Ground-state conditions that use the Hamiltonian: 8 electrons in 7 orbitals of cyanoacetylene with its C3–N bond stretched to 1.30 Å

Cyanoacetylene (C₃HN, SMILES C#CC#N, with its heavy atoms numbered from the left), with its C3–N bond stretched from 1.15 to 1.30 Å. It lies along z. Bond lengths in Å: C1–C2 1.20. We keep 8 electrons in 7 localized RHF/6-31G* orbitals, and freeze the other 18. Filled in the mean field: 1 = σ(C3–N), 2 = πy(C1–C2), 3 = πx(C3–N), 4 = πy(C3–N). Empty: 5 = πx*(C3–N), 6 = πy*(C3–N), 7 = πy*(C1–C2).

H = Σ h_pq E_pq + ½ Σ (pq|rs)(E_pq E_rs − δ_qr E_ps), where E_pq = a_p†a_q + b_p†b_q, and a and b annihilate up and down electrons. Our bounds are for this finite model, defined by these rounded integrals, with h_pq = h_qp, (pq|rs) = (qp|rs) = (rs|pq) and all others zero. Repulsion integrals under 3 were replaced by their mean field. All energies are in millihartree.
h11 = −4385, h22 = −2214, h33 = −3310, h44 = −3308, h55 = −3060, h66 = −3051, h77 = −1826, h24 = −104, h26 = −196, h27 = 266, h35 = 59, h46 = 59, h47 = −178, h67 = 75
(11|11) = 808, (11|22) = 213, (11|33) = 559, (11|44) = 559, (11|55) = 551, (11|66) = 551, (11|77) = 216, (22|22) = 475, (22|33) = 211, (22|44) = 215, (22|55) = 234, (22|66) = 239, (22|77) = 481, (33|33) = 494, (33|44) = 455, (33|55) = 499, (33|66) = 463, (33|77) = 213, (44|44) = 494, (44|55) = 463, (44|66) = 499, (44|77) = 216, (55|55) = 532, (55|66) = 490, (55|77) = 235, (66|66) = 532, (66|77) = 240, (77|77) = 514
(13|13) = 71, (14|14) = 71, (15|15) = 28, (16|16) = 28, (17|17) = 3, (24|24) = 9, (26|26) = 19, (27|27) = 133, (34|34) = 19, (35|35) = 153, (36|36) = 15, (45|45) = 15, (46|46) = 153, (47|47) = 14, (56|56) = 21, (67|67) = 11
(11|24) = 10, (11|26) = 51, (11|27) = −44, (11|35) = −25, (11|46) = −25, (11|47) = 59, (22|26) = −47, (22|27) = −13, (22|35) = 45, (22|46) = 48, (22|47) = −36, (22|67) = 22, (33|24) = 8, (33|26) = 39, (33|27) = −41, (33|35) = −36, (33|46) = −31, (33|47) = 40, (44|24) = 9, (44|26) = 45, (44|27) = −42, (44|35) = −31, (44|46) = −36, (44|47) = 46, (55|24) = 13, (55|26) = 40, (55|27) = −50, (55|35) = −13, (55|46) = −13, (55|47) = 38, (55|67) = 4, (66|24) = 15, (66|26) = 47, (66|27) = −52, (66|35) = −13, (66|46) = −13, (66|47) = 43, (66|67) = 4, (77|26) = −47, (77|27) = 4, (77|35) = 44, (77|46) = 46, (77|47) = −40, (77|67) = 21
(12|16) = 3, (13|15) = 3, (14|16) = 3, (14|17) = 13, (24|26) = 4, (24|27) = −22, (24|35) = 20, (24|46) = 25, (24|67) = 6, (25|34) = 3, (25|56) = 3, (26|35) = −3, (26|47) = 12, (26|67) = −4, (27|35) = −12, (27|46) = −12, (27|47) = −8, (27|67) = −25, (34|37) = 3, (34|56) = 18, (35|46) = 124, (35|47) = −13, (35|67) = 22, (36|45) = 15, (46|47) = −15, (46|67) = 27

We want to raise a lower bound on the energy E of the lowest singlet by using that it is an eigenstate, and not just any state. The variational 2-RDM (two-electron reduced density matrix) lower bound, or bootstrap, is a semidefinite program. Its unknowns are the one- and two-body moments (expectation values), and it minimizes ⟨H⟩ under conditions that the true state meets. The moments that it finds, the minimizer, need not be those of any state. They can be taken real, and averaged over spin rotations and the changes of orbitals' signs that leave H unchanged. They obey the sum rules ⟨N⟩ = 8, ⟨E_pq N⟩ = 8⟨E_pq⟩ and ⟨S²⟩ = 0, with ⟨b_p†a_q S₊⟩ = 0 since S₊ = Σ a_p†b_p annihilates a singlet. The usual conditions are ⟨O†O⟩ ≥ 0 for every O that removes two electrons (the P condition), adds two (Q) or moves one (G), and each splits into a singlet and a triplet block by the spin of O. We first tried the removal, attachment and spin-flip conditions below on top of P, Q and G, with thresholds just under the exact ones, but together they closed under 1% of the gap. So, to give them more to do, we start with P alone. At each step we try further conditions, going on to larger ones, up to a limit, if none gains much. We shortlist them by their results, and from that list keep the cheapest that gains at least half as much as the best.

For orbital 1, say, α1 = a1†a1, β1 = b1†b1, α1′ = 1 − α1, n1 = E11, m1 = 2 − n1, S1 is its spin, and z1, s1 and d1 project on zero, single and double occupation. A configuration lists the number of electrons in each orbital. The upper bound comes from a trial state, here the lowest singlet eigenvector, at −15771.118. Its main configurations, with their weights rounded down, are 2222000 88.6%, 2211110 2.6%, 2220020 2.4%, 2022002 2.4%, 2202200 2.1%, 2121011 0.29%. Numbers are computed in floating point unless they are called proved. Proved bounds are rounded outwards. Unproved energies and gains can be off by 1 in their last digit, as we round them so that they add up. Working uses the printed numbers, an expectation value given without working uses the unrounded moments, and a 0 may be a small number rounded.

Erdahl's T1 condition is ⟨O†O + OO†⟩ ≥ 0 for any sum O of products of three annihilators. The three-body terms cancel.
If O takes the state into sectors whose energies are all at least E + Δ, then ⟨O†[H, O]⟩ ≥ Δ⟨O†O⟩. With O a combination of single annihilators (removal) or creators (attachment), this is a matrix condition on the two-body moments, as in the extended Koopmans theorem. For spin flips, O is a combination of the a_p†b_q, and we add the same inequality for O†, which cancels the three-body terms.

We need proved thresholds Δ. The trial state proves E ≤ −15771.118, and P, Q, G and all of T1 prove these bounds on the neighbouring sectors, all rounded outwards.
Removing an electron gives a doublet, at least −15359.111. So removal energies are at least −15359.111 − (−15771.118) ≥ 412.
Adding an electron gives a doublet, at least −15627.450. So attachment energies are at least −15627.450 − (−15771.118) ≥ 143.
Flipping a spin gives a triplet, at least −15653.612. So spin-flip energies are at least −15653.612 − (−15771.118) ≥ 117.

Step 1. P alone gives −20519.872, which leaves a gap of 4748.754. We show a few of the moments, rounded, in units of 10⁻³. We mostly pick ones that differ a lot from the trial state's, or that a test below depends on.
moment | meaning | trial state | minimizer
m3 | holes in πx(C3–N) | 80 | 2000
z1 | σ(C3–N) empty | 0 | −3000
m1m2 | holes in σ(C3–N) times holes in πy(C1–C2) | 0 | 15483
m3m4 | holes in πx(C3–N) times holes in πy(C3–N) | 42 | 4000
S1·S2 | spin correlation of σ(C3–N) and πy(C1–C2) | 0 | −2922
E62 | an electron from πy(C1–C2) to πy*(C3–N) | −11 | −429
E61E12 | electrons from σ(C3–N) to πy*(C3–N) and from πy(C1–C2) to σ(C3–N) | 0 | 429
Against the trial state, the minimizer changes the terms of H that move no electrons by −4780.49. Among the others, it saves most on moving an electron from πy(C1–C2) to πy*(C3–N) (−132.88).

The largest Δ at which each condition holds in the trial state is 436 for removal, 164 for attachment and 171 for spin flips, and in the minimizer 745, −475 and 1. That leaves out the eigenvectors of the right-hand side's matrix with eigenvalues under 0.0001.

At each step we search separately for broken removal, attachment and spin-flip inequalities, and reserve up to two numbered tests for them in this step, and up to one in each later step, even if other kinds of test promise more. To find the other numbered tests, we scan thousands of simple inequalities at the minimizer, and pick a few that it breaks, favouring short ones with a large estimated gain.

(1) This tests the energy of adding an electron to πx(C3–N), with O = a3†. We write out the commutator's largest terms, with the moments as plain numbers, and add the others last.
⟨O†[H, O]⟩ = ⟨−261.75 m1m3 − 222.75 m3m4 − 494 z3 − 228 m3 − 105.5 m2m3 − 41 E72m3 + 39 E62m3 + …⟩ = −261.75(−4) − 222.75(3.9999) − 494(1) − 228(2) − 105.5(−3.7932) − 41(0.9359) + 39(−0.8573) + 32.98 ≈ −432.62
⟨O†O⟩ = ⟨½ m3⟩ = 1
With Δ = 143, ⟨O†[H, O]⟩ − Δ⟨O†O⟩ = −432.62 − 143(1) = −575.62, which is impossible. The trial state gives 26.09.

(2) This tests the energy of flipping a spin in σ(C3–N), with O = a1†b1.
⟨[O†, [H, O]]⟩ = ⟨4 E62m1 − 8 E61E12 + (224/3) S1·S6 + 8 S1·S7 + (52/3) E74m1 − (104/3) E71E14 + 4 E64m1 + …⟩ = 4(2.1433) − 8(0.4287) + (224/3)(−0.0354) + 8(−0.0421) + (52/3)(0.0088) − (104/3)(0.0018) + 4(−0.008) + 0.01 ≈ 2.23
⟨O†O + OO†⟩ = ⟨m1 − 2 z1⟩ = 4
With Δ = 117, ⟨[O†, [H, O]]⟩ − Δ⟨O†O + OO†⟩ = 2.23 − 117(4) = −465.77, which is impossible. The trial state gives 0.

(3) Let T = S1 + S2 + S4, the spin of σ(C3–N), πy(C1–C2) and πy(C3–N), and X = s1 + s2 + s4 − 2. If all are singly occupied, X = 1 and a spin is left over, so T² ≥ ¾. Otherwise X ≤ 0. So T² ≥ ¾X.
⟨T² − ¾X⟩ = ⟨3/2 + 2 S1·S2 + 2 S1·S4 + 2 S2·S4⟩ = 1500 + 2(−2922) + 2(0) + 2(0) = −4344, which is impossible. The trial state gives 1497.

Three sets in braces give the orbitals for each of O's three factors. We can ask that a few orbitals have a positive reduced density matrix, with only the electron numbers and spins that the other orbitals can complete. Its higher moments are new unknowns, shared with any other condition on those orbitals.
A condition's cost is its number of Lagrange multipliers: one for an equation or inequality, and r(r + 1)/2 for each spin block with r rows, which makes 3724 for P, Q and G. Its least eigenvalue is that of its matrix at the current minimizer, in the moments' units, with a row for each distinct product of operators. Its gain is the rise in the bound when we add it and solve again. A density matrix has a row for each allowed state. Higher moments are chosen to make the least eigenvalue as large as possible, even where kept conditions share them.
To search for good orbitals for a type of condition, we estimate the gains of many choices, solve with up to three of the most promising, and list the best. Other candidates may just take the orbitals of a numbered test. In all we solve with 16 conditions, and list 12.
condition | cost | least eigenvalue | gain
(1) alone | 1 | – | 667.615
(2) alone | 1 | – | 868.873
attachment energies ≥ 143 | 28 | – | 1390.527
removal energies ≥ 412 | 28 | – | 0.000
(3) for every choice of orbitals | 35 | – | 1127.453
density matrix of {1,2,7} | 105 | −741 | 3369.209
T1 on {7}{2,6}{2,3,4,7} | 106 | −2999 | 3141.406
triplet Q | 231 | −1000 | 3065.961
singlet Q | 406 | −3000 | 3514.727
spin-flip energies ≥ 117 | 1225 | – | 1622.935
triplet G | 1225 | −6000 | 3944.046
singlet G | 1225 | −12000 | 4726.095
We keep the density matrix of {1,2,7}, and the gap falls to 1379.545.

Step 2.
moment | meaning | trial state | minimizer
m3 | holes in πx(C3–N) | 80 | 1623
z3 | πx(C3–N) empty | 26 | 1088
S4·S6 | spin correlation of πy(C3–N) and πy*(C3–N) | −16 | 480
E64 | an electron from πy(C3–N) to πy*(C3–N) | 1 | −267
E64m1 | an electron from πy(C3–N) to πy*(C3–N), times holes in σ(C3–N) | 0 | −2221
With K = n5 + n6 + n7 electrons excited, ⟨K(K − 1)⟩/⟨K⟩ would be 1 for double excitations alone. It is 1.19 in the trial state and 1.67 in the minimizer, whose excitations come in larger bunches.

(4) This tests the energy of flipping a spin in πy(C1–C2), πy(C3–N), πy*(C3–N) and πy*(C1–C2), with O = 2 a2†b4 + 2 a2†b6 − a2†b7.
⟨[O†, [H, O]]⟩ = ⟨1209 E64m1 + 1693 − 779 m3 + 427 m3n6 + 395.5 E62m1 − (1988/3) E62E24 + (2507/6) E62m4 + …⟩ = 1209(−2.2209) + 1693 − 779(1.6235) + 427(1.9121) + 395.5(1.8357) − (1988/3)(1.051) + (2507/6)(−1.5635) + 1143.81 ≈ −920.22
⟨O†O + OO†⟩ = ⟨5 − ½ m2 + 2 m4 − 2 n6 − ½ n7 − 2 m2m4 + 2 m2n6 + ½ m2n7 + (8/3) S2·S4 + (8/3) S2·S6 + ⅔ S2·S7 − 4 E64 + (16/3) E64m2 − (8/3) E62E24 + 2 E74 − (8/3) E74m2 + (4/3) E72E24 + 2 E76 − (8/3) E76m2 + (4/3) E72E26⟩ = 14.116
With Δ = 117, ⟨[O†, [H, O]]⟩ − Δ⟨O†O + OO†⟩ = −920.22 − 117(14.116) ≈ −2571.79, which is impossible. The trial state gives 1380.04. Mixing in 2571.79/3951.83 ≈ 65% of the trial state would repair it, so alone it can close at most that much of the gap.

(5) The spin of πy*(C3–N) can couple to πy(C3–N) only while that holds one electron, and S4·S6 is −¾ in a singlet and ¼ in a triplet. So S4·S6 ≤ ¼ s4.
⟨¼ s4 − S4·S6⟩ = ¼(−1226) − 480 = −786.5, which is impossible. The trial state gives 24.1.

The stability condition is ⟨[O†, [H, O]]⟩ ≥ 0 for every combination O of the E_pq, which keeps N and S and so can't lower the energy.
We solve with 17 conditions, and list 12. From a long list like this one we also drop some at random, but never the best of all.
condition | cost | least eigenvalue | gain
(5) alone | 1 | – | 34.996
(4) alone | 1 | – | 27.931
removal energies ≥ 412 | 28 | – | 35.201
attachment energies ≥ 143 | 28 | – | 36.487
(5) for every choice of orbitals | 42 | – | 57.681
density matrix of {2,4,6} | 105 | −281 | 248.752
triplet Q | 231 | −809 | 587.274
singlet Q | 406 | −1429 | 626.563
singlet G | 1225 | −4604 | 1359.064
triplet G | 1225 | −2245 | 931.560
stability condition | 1225 | – | 28.742
spin-flip energies ≥ 117 | 1225 | – | 327.119
The last addition has raised the gain of removal energies ≥ 412 from 0.000 to 35.201. We keep singlet G, and the gap falls to 20.481.

Step 3.
moment | meaning | trial state | minimizer
d5 | πx*(C3–N) doubly occupied | 26 | 51
m2n5 | holes in πy(C1–C2) times electrons in πx*(C3–N) | 5 | 71
m2n6 | holes in πy(C1–C2) times electrons in πy*(C3–N) | 11 | 79
E51² | a pair from σ(C3–N) to πx*(C3–N) | −15 | −125
E53² | a pair from πx(C3–N) to πx*(C3–N) | −303 | −408
⟨K(K − 1)⟩/⟨K⟩ is 2.24, against 1.19 in the trial state.

(6) This tests the amplitude for moving a pair from πx(C3–N) to πx*(C3–N) with the Q operators u = a3†b3†, v = a1†b1† and w = a5†b5†.
⟨u†u⟩ = ⟨α3′β3′⟩ = 14
⟨v†v⟩ = ⟨α1′β1′⟩ = 0
⟨w†w⟩ = ⟨α5′β5′⟩ = ⟨1 − α5 − β5 + α5β5⟩ = 1000 − 47 − 47 + 51 = 957
⟨u†v⟩ = ⟨a3†b3†b1a1⟩ = −9
⟨u†w⟩ = ⟨a5†b5†b3a3⟩ = −204
⟨v†w⟩ = ⟨a5†b5†b1a1⟩ = −62
For O = 5u + 3v + w, ⟨O†O⟩ = 25(14) + 9(0) + 957 + 30(−9) + 10(−204) + 6(−62) = −1375, which is impossible. The trial state gives 71.

(7) X = α3′ + β5 − α5 takes integer values, so X(X − 1) ≥ 0.
⟨½X(X − 1)⟩ = ⟨α5 − α3′α5 + α3′β5 − α5β5⟩ = 47 − 46 + 26 − 51 = −24, which is impossible. The trial state gives 2.9.

We solve with 15 conditions, and list 12.
condition | cost | least eigenvalue | gain
density matrix of {3,5} | 15 | −7.5 | 2.381
attachment energies ≥ 143 | 28 | – | 0.000
removal energies ≥ 412 | 28 | – | 0.000
(7) for every choice of orbitals | 42 | – | 2.427
T1 on {7}{5,6}{2,3,4} | 99 | −33 | 3.188
density matrix of {3,5,6} | 105 | −2.0 | 5.097
density matrix of {1,3,5} | 105 | −4.6 | 4.733
(6) for every choice of orbitals | 210 | – | 4.962
triplet Q | 231 | −8.1 | 1.648
singlet Q | 406 | −77 | 9.182
spin-flip energies ≥ 117 | 1225 | – | 0.967
triplet G | 1225 | −37 | 8.809
The last addition has cut the gain of attachment energies ≥ 143 from 36.487 to 0.000. We keep the density matrix of {3,5,6}, and the gap falls to 15.384.

Step 4.
moment | meaning | trial state | minimizer
m2n6 | holes in πy(C1–C2) times electrons in πy*(C3–N) | 11 | 78
n6n7 | electrons in πy*(C3–N) times electrons in πy*(C1–C2) | 11 | 67
S1·S5 | spin correlation of σ(C3–N) and πx*(C3–N) | 0 | −8
E51² | a pair from σ(C3–N) to πx*(C3–N) | −15 | −128
E64² | a pair from πy(C3–N) to πy*(C3–N) | −321 | −379
Against the trial state, the minimizer changes the terms of H that move no electrons by +22.50. Among the others, it saves most on moving a pair from πy(C3–N) to πy*(C3–N) (−8.78), then two electrons from πx(C3–N) and πy(C3–N) to πx*(C3–N) and πy*(C3–N) (−7.47), then a pair from πx(C3–N) to πx*(C3–N) (−5.69).
⟨K(K − 1)⟩/⟨K⟩ is 1.90, against 1.19 in the trial state.

(8) This tests the energy of flipping a spin in σ(C3–N), πx(C3–N) and πy(C3–N), with O = 7 a1†b1 + a3†b3 + a4†b4.
⟨[O†, [H, O]]⟩ = ⟨−(436/3) E53E64 − (992/3) E64E35 + 6816 S1·S3 + (10976/3) S1·S5 − (496/3) E34E65 + (10976/3) S1·S6 + 6816 S1·S4 + …⟩ = −(436/3)(−0.3388) − (992/3)(0.122) + 6816(0.0047) + (10976/3)(−0.0081) − (496/3)(−0.079) + (10976/3)(−0.0027) + 6816(0.0012) + (−2.97) ≈ 19.69
⟨O†O + OO†⟩ = ⟨49 m1 + m3 + m4 − 98 z1 − 2 z3 − 2 z4 + (56/3) S1·S3 + (56/3) S1·S4 + (8/3) S3·S4⟩ = 0.3921
With Δ = 117, ⟨[O†, [H, O]]⟩ − Δ⟨O†O + OO†⟩ = 19.69 − 117(0.3921) ≈ −26.19, which is impossible. The trial state gives 20.12. So alone it can close at most 26.19/46.31 ≈ 57% of the gap.

(9) This tests the amplitude for moving a pair from σ(C3–N) to πx*(C3–N) with the Q operators u = a1†b1†, v = a4†b4† and w = a5†b5†.
⟨u†u⟩ = ⟨α1′β1′⟩ = 0
⟨v†v⟩ = ⟨α4′β4′⟩ = 41
⟨w†w⟩ = ⟨α5′β5′⟩ = ⟨1 − α5 − β5 + α5β5⟩ = 1000 − 49 − 49 + 36 = 938
⟨u†v⟩ = ⟨a4†b4†b1a1⟩ = −12
⟨u†w⟩ = ⟨a5†b5†b1a1⟩ = −64
⟨v†w⟩ = ⟨a5†b5†b4a4⟩ = −13
For O = 16u + 4v + w, ⟨O†O⟩ = 256(0) + 16(41) + 938 + 128(−12) + 32(−64) + 8(−13) = −2094, which is impossible. The trial state gives 1239.

We solve with 15 conditions, and list 11.
condition | cost | least eigenvalue | gain
(8) alone | 1 | – | 0.256
attachment energies ≥ 143 | 28 | – | 0.000
removal energies ≥ 412 | 28 | – | 0.000
T1 on {2,4}{4,6}{2,4,7} | 101 | −24 | 3.658
density matrix of {1,4,5} | 105 | −0.93 | 1.750
density matrix of {1,3,5} | 105 | −2.1 | 2.455
(9) for every choice of orbitals | 210 | – | 3.943
triplet Q | 231 | −8.2 | 1.112
singlet Q | 406 | −40 | 6.597
triplet G | 1225 | −22 | 5.394
spin-flip energies ≥ 117 | 1225 | – | 0.354
We keep T1 on {2,4}{4,6}{2,4,7}, and the gap falls to 11.726.

Step 5. The unit is now 10⁻⁴.
moment | meaning | trial state | minimizer
m1 | holes in σ(C3–N) | 2 | 51
m3m4 | holes in πx(C3–N) times holes in πy(C3–N) | 421 | 860
S1·S5 | spin correlation of σ(C3–N) and πx*(C3–N) | 0 | −104
S1·S6 | spin correlation of σ(C3–N) and πy*(C3–N) | 0 | −25
E53E64 | electrons from πx(C3–N) to πx*(C3–N) and from πy(C3–N) to πy*(C3–N) | −3087 | −3394
⟨K(K − 1)⟩/⟨K⟩ is 1.60, against 1.19 in the trial state.

(10) This tests the energy of flipping a spin in σ(C3–N), πx*(C3–N) and πy*(C3–N), with O = 10 a1†b1 − 2 a5†b5 − a6†b6.
⟨[O†, [H, O]]⟩ = ⟨−(1244/3) E53E64 + 10752 S1·S5 + (56800/3) S1·S3 − (2356/3) E64E35 + (56800/3) S1·S4 − (1046/3) E34E65 + 1632 S3·S5 + …⟩ = −(1244/3)(−0.3394) + 10752(−0.0104) + (56800/3)(0.0057) − (2356/3)(0.1193) + (56800/3)(0.0016) − (1046/3)(−0.0844) + 1632(−0.0174) + (−8.97) ≈ 65.5
⟨O†O + OO†⟩ = ⟨100 m1 + 4 n5 + n6 − 200 z1 − 8 d5 − 2 d6 − (160/3) S1·S5 − (80/3) S1·S6 + (16/3) S5·S6⟩ = 1.2274
With Δ = 117, ⟨[O†, [H, O]]⟩ − Δ⟨O†O + OO†⟩ = 65.5 − 117(1.2274) ≈ −78.11, which is impossible. The trial state gives 58.55. So alone it can close at most 78.11/136.66 ≈ 57% of the gap.

(11) W = 2 S1·S5 + S1·S6 vanishes unless σ(C3–N) has an unpaired electron. If only orbital 5 has one too, W ≥ −3/2, and if only 6 has, W ≥ −¾. If both have, W is ¾ in the quartet and −¾ ± ½√3 in the doublets. So, rounding down, W ≥ −(13/8) s1.
⟨(13/8) s1 + 2 S1·S5 + S1·S6⟩ = (13/8)(51) + 2(−104) + (−25) ≈ −150, which is impossible. The trial state gives 0.

We solve with 13 conditions, and list 10.
condition | cost | least eigenvalue | gain
(10) alone | 1 | – | 0.296
removal energies ≥ 412 | 28 | – | 0.000
attachment energies ≥ 143 | 28 | – | 0.000
T1 on {5}{3,4}{5,6,7} | 65 | −161 | 0.727
density matrix of {1,3,5} | 105 | −22 | 2.823
(11) for every choice of orbitals | 210 | – | 0.368
triplet Q | 231 | −42 | 0.504
singlet Q | 406 | −344 | 5.880
spin-flip energies ≥ 117 | 1225 | – | 0.376
triplet G | 1225 | −177 | 2.667
We keep singlet Q, and the gap falls to 5.846.

How much does the threshold matter? The least spin-flip energy, from the sectors' lowest eigenvalues, is 170.2. We impose the spin-flip condition with several thresholds, valid or not.
Δ | bound at the start | with our other additions
17 | −19313.598 | −15776.964
117 | −18896.937 | −15776.964
176 | −18874.596 | −15776.617
191 | −18870.905 | −15774.188
271 | −18676.528 | over 100 above the trial state
From Δ = 271 on, a result lies above the trial state's −15771.118. So a threshold that is only guessed can give a false bound.

T2 is like T1, but for products of a creator followed by two annihilators. T2′ extends T2 by letting each of its two squares add its own single annihilators, on any of the same orbitals, to O.
Our five additions cost 1942. Leaving out each addition in turn would lose 0.145, 613.485, 2.658, 2.941 and 5.880. For comparison, P, Q and G leave 6.435 alone, or 1.211 with all of T2′.

For the conditions that we kept, the Lagrange multipliers write H as a constant plus terms with nonnegative expectation values (a sum-of-squares certificate, too long to print). Rounding them and the trial state, checking in exact arithmetic and rounding the result outwards proves −15776.965 ≤ E ≤ −15771.118.
Evaluating the certificate in the trial state shows where the remaining gap is, rounded so as to add up: 1.134 in P, 3.601 in singlet G, 0.211 in the density matrix of {3,5,6}, 0.508 in T1 on {2,4}{4,6}{2,4,7} and 0.392 in singlet Q. The other condition has under 0.001.